20 + 12 unequal charges on the sphere S² with the Gaussian core exp(−3r²)

32 classical particles lie on the unit sphere in ℝ³: 20 of kind A with charge q = 1 and 12 of kind B with charge q = 2. A pair at chord distance r has the energy qq′ times exp(−3r²). Enclose the lowest total energy E₀.

Bounds are rounded outwards (lower ones down, upper ones up). Unless stated otherwise, gaps come from the printed bounds, and shares of the gap are rounded so that they add up.

With t = x·y = 1 − r²/2, two unit charges have f(t) = exp(6t − 6). The zonal polynomials of S² are P₁ = t, P₂ = (3t² − 1)/2, P₃ = (5t³ − 3t)/2, P₄ = (35t⁴ − 30t² + 3)/8, … By the addition theorem, Σ_ij z_i z_j P_k(t_ij) ≥ 0 for any weights z.

First take z = q. Then any h = Σ c_k P_k ≤ f with c₁, c₂, … ≥ 0 gives E₀ ≥ [1936c₀ − 68h(1)]/2, as Σq = 44 and Σq² = 68. That is the Delsarte–Yudin problem for M = 484/17 ≈ 28.471 equal particles. If their low multipoles vanished, a particle's partners would have Σ t^j = M⟨t^j⟩ − 1, with the uniform average ⟨t^j⟩, that is −1, 8.4902, −1, 4.6941, −1, 3.0672, … The best h of degree m touches f at the nodes t of their Gauss or Radau rule, with weights w, and proves 34 Σ w f. The table skips some m, and uses the unrounded t and w.
m | t (w) | f(t) | lower bound
1 | −0.036 (27.47) | 0.001992 | 1.8
2 | −1 (6.84), 0.283 (20.63) | 6.144×10⁻⁶, 0.01354 | 9.4
3 | −0.596 (13.62), 0.514 (13.85) | 6.953×10⁻⁵, 0.05412 | 25.5
4 | −1 (3.01), −0.324 (13.91), 0.617 (10.56) | 6.144×10⁻⁶, 0.0003547, 0.1006 | 36.2
5 | −0.788 (7.45), −0.057 (11.99), 0.690 (8.03) | 2.195×10⁻⁵, 0.001764, 0.1560 | 43.34
8 | −1 (0.88), −0.779 (5.13), −0.314 (7.79), 0.259 (8.05), 0.754 (5.62) | 6.144×10⁻⁶, 2.317×10⁻⁵, 0.0003773, 0.01170, 0.2281 | 46.892

A single h touches f at the same t for all pairs, whatever their charges. Instead give pairs of the kinds a and b their own h_ab = c_ab + Σ G_k[a, b] P_k ≤ f. If the matrices G_k are positive semidefinite, each multipole term T_k = ½ Σ_ij q_i q_j G_k[a_i, a_j] P_k(t_ij) is nonnegative, and E is a constant plus Σ_pairs qq′(f − h_ab) + Σ T_k. A certificate of degree 4, checked in interval arithmetic, is
h_AA = 0.05842 + 0.1674 P₁ + 0.1835 P₂ + 0.1415 P₃ + 0.0669 P₄
h_AB = 0.05696 + 0.1548 P₁ + 0.1675 P₂ + 0.123 P₃ + 0.0533 P₄
h_BB = 0.05465 + 0.1432 P₁ + 0.1529 P₂ + 0.1075 P₃ + 0.0431 P₄
The G_k pass an exact positivity test, with determinants 8.6×10⁻⁶, 9.0×10⁻⁷, 8.2×10⁻⁵, 4.3×10⁻⁵. The constant is qq′c_ab for each pair, less ½q² Σ_k G_k[a, a] for each particle:
E₀ ≥ 190 × 0.05842 + 480 × 0.05696 + 264 × 0.05465 − 10 × 0.5593 − 24 × 0.4467 = 36.5544.

Semidefinite programs give the best certificates. The middle columns are the dual optimum's nearest shell with at least 0.05 partners, as t (partners), and are uncertified.
degree | A around A | A around B | B around B | lower bound | seconds
1 | −0.014 (19) | −0.035 (20) | −0.055 (11) | 1.8 | 0.08
2 | 0.314 (14.79) | 0.285 (14.51) | 0.257 (8.56) | 9.5 | 0.1
4 | 0.663 (8.55) | 0.618 (6.41) | 0.576 (5.05) | 36.58 | 0.2
7 | 0.82 (5.66) | 0.724 (2.03) | 0.685 (4.31) | 47.069 | 0.3
10 | 0.848 (4.65) | 0.717 (1.25) | 0.691 (4.67) | 47.273 | 0.5
16 | 0.852 (4.41) | 0.711 (1.4) | 0.692 (4.58) | 47.280 | 1.0
24 | 0.852 (4.35) | 0.721 (1.3) | 0.691 (4.6) | 47.2833 | 1.8

The best of 800 numerical descents (point group C2) has its nearest pairs in these ranges (up to four in a row).
pairs | t (partners) | energy of all such pairs
A around A | 0.91 to 0.78 (3.7), 0.68 to 0.11 (5.7), −0.03 (0.4), −0.1 to −0.46 (3.4) | 17.6483
A around B | 0.77 to 0.67 (2.67), 0.46 to 0.32 (3.17), 0.26 to 0.2 (1.67), 0.09 to −0.24 (5.33) | 16.7137
B around B | 0.7 to 0.67 (3.5), 0.14 to 0.07 (1.67), −0.01 to −0.08 (1.33), −0.21 (0.33) | 13.0194
So 47.2833 ≤ E₀ ≤ 47.3814. Relative to the correlation energy (the 30.45 saved over random positions), the gap is 1.6% with a single h of degree 8, and with matrices 150% at degree 1, 124% at 2, 35% at 4, 1.0% at 7, 0.36% at 10, 0.33% at 16 and 0.32% at 24.

From unrounded values, the last gap comes from f − h on AB pairs (24%), f − h on BB pairs (24%), T₆ (12%), T₈ (11%) and other terms, each no larger (29% in all). In the degree-24 certificate, the top eigenvectors of G₁, G₂, …, times the charges, weight a B 1.93, 1.92, 1.88, 1.82, 1.7, 1.47, 1, 0.27 times as much as an A, against the charge ratio 2.